Closed-form bounds for an acyclic C₁₄H₁₆ hydrocarbon in the Hubbard model

The molecule is C₁₄H₁₆, with the SMILES C=CC=CC=CC(=C)C=C(C=C)C=C. Its 14 carbons, numbered in that order, have one π orbital each, and the 13 bonds are 1–2–…–8, 9–10–11–12, 13–14, 7–9 and 10–13. The Hamiltonian is H = −t Σ hᵢⱼ + U Σ nᵢ↑nᵢ↓, where hᵢⱼ = Σσ (c†ᵢσ cⱼσ + h.c.) hops along a bond. Here t = 1 and U = 1, so energies are in units of t.

We bracket E₀, the lowest energy of this finite lattice model with 14 π electrons, from the bond graph and its spectrum. Working figures are rounded, while bounds come from interval arithmetic.

Bounds are rounded outwards (lower ones down, upper ones up), and working figures to the nearest. Gaps and percentages come from the printed bounds.

The graph is bipartite, with the seven atoms 1, 3, 5, 7, 10, 12 and 14 on one sublattice and seven on the other, so by Lieb's theorem the ground state has spin 0. Its adjacency matrix A has no zero eigenvalues, and the eigenvalues are ±x, where y = x² solves y⁷ − 13y⁶ + 64y⁵ − 150y⁴ + 173y³ − 92y² + 18y − 1 = 0. So x = 2.127, 1.843, 1.593, 1.104, 1, 0.479 and 0.303. Dropping the repulsion gives E₀ ≥ −2Σx ≥ −16.899.

At half filling the repulsion equals 0.5Σ(nᵢ − 1)². Give each atom all of its repulsion and half of each hop. Its d neighbours act as one orbital with hopping √d/2, so that star's lowest energy is 0.25 − √(0.0625 + d). With four of degree 1, eight of degree 2 and two of degree 3, E₀ ≥ −4×0.7808 − 8×1.1862 − 2×1.5000 = −15.6128.

Langer and Mattis's bound splits H − 3.5 by spin, into two copies of Tσ + 0.25Σsᵢ(nᵢσ − ½), where Tσ is one spin's hopping and sᵢ = 2nᵢ,−σ − 1 = ±1 is conserved. With s the diagonal matrix of those signs, each is at least −½tr√(A² + 0.0625 − 0.25(As + sA)). Changing sign on one sublattice reverses only the last term, so by concavity it can be dropped:
E₀ ≥ 3.5 − tr√(A² + 0.0625) ≈ 3.5 − 2(2.142 + 1.860 + 1.612 + 1.132 + 1.031 + 0.540 + 0.393) = −13.920, and the certified bound is E₀ ≥ −13.921.

Counting closed walks avoids the eigenvalues. From tr A² = 26, Jensen's inequality gives E₀ ≥ 3.5 − 14√(13/7 + 0.0625) ≥ −15.898. The graph has 13 bonds, 14 two-bond paths, 14 three-bond paths and two three-armed stars, so tr A⁴ = 2×13 + 4×14 = 82 and tr A⁶ = 2×13 + 12×14 + 6×14 + 12×2 = 302. The Gauss rule with these moments of y = x² has nodes at the roots of 59y² − 262y + 141, 0.6266 and 3.8141, with weights 8.5952 and 5.4048. It can only overestimate √(y + 0.0625), whose fourth derivative is negative, so E₀ ≥ −14.277, which recovers 82% of the 1.977 that Jensen lost.

From above, the free determinant has double occupancy 1/4 on each atom, so E₀ ≤ 3.5 − 2Σx ≤ −13.398.

The free determinant Φ can also be mixed with Σ(nᵢ↑ − ½)(nᵢ↓ − ½)Φ. Φ's bond orders pᵢⱼ = (sign A)ᵢⱼ are 0.863 (1–2), 0.493 (2–3), 0.763 (3–4), 0.521 (4–5), 0.777 (5–6), 0.441 (6–7), 0.763 (7–8), 0.455 (7–9), 0.725 (9–10), 0.431 (10–11) and 0.894 (11–12) up to symmetry. Before rounding, they have Σp⁴ = 3.533 over all pairs and Σp³ = 4.409 over bonds. By Wick's theorem the new state has norm² v = (14 + 2×3.533)/16 = 1.317, and lies (16.898 + 2×4.409)/(4v) = 4.882 above Φ. This two-state mixture has about −13.398 + 2.441 − √(2.441² + v), and gives E₀ ≤ −13.654.

With the two-state mixture, −13.921 ≤ E₀ ≤ −13.654, a gap of 2.0% of that state's binding energy from separate atoms. Redoing the closed-form constructions at other U gives:

U | E₀ ≥ | ≤ free determinant | ≤ two-state mixture | gap to the best of these
0.25 | −16.059 | −16.023 | −16.040 | 0.12%
0.5 | −15.286 | −15.148 | −15.215 | 0.47%
2 | −11.744 | −9.898 | −10.807 | 8.7%
3 | −10.080 | −6.398 | −8.177 | 23%
4 | −8.772 | −2.898 | −5.655 | 55%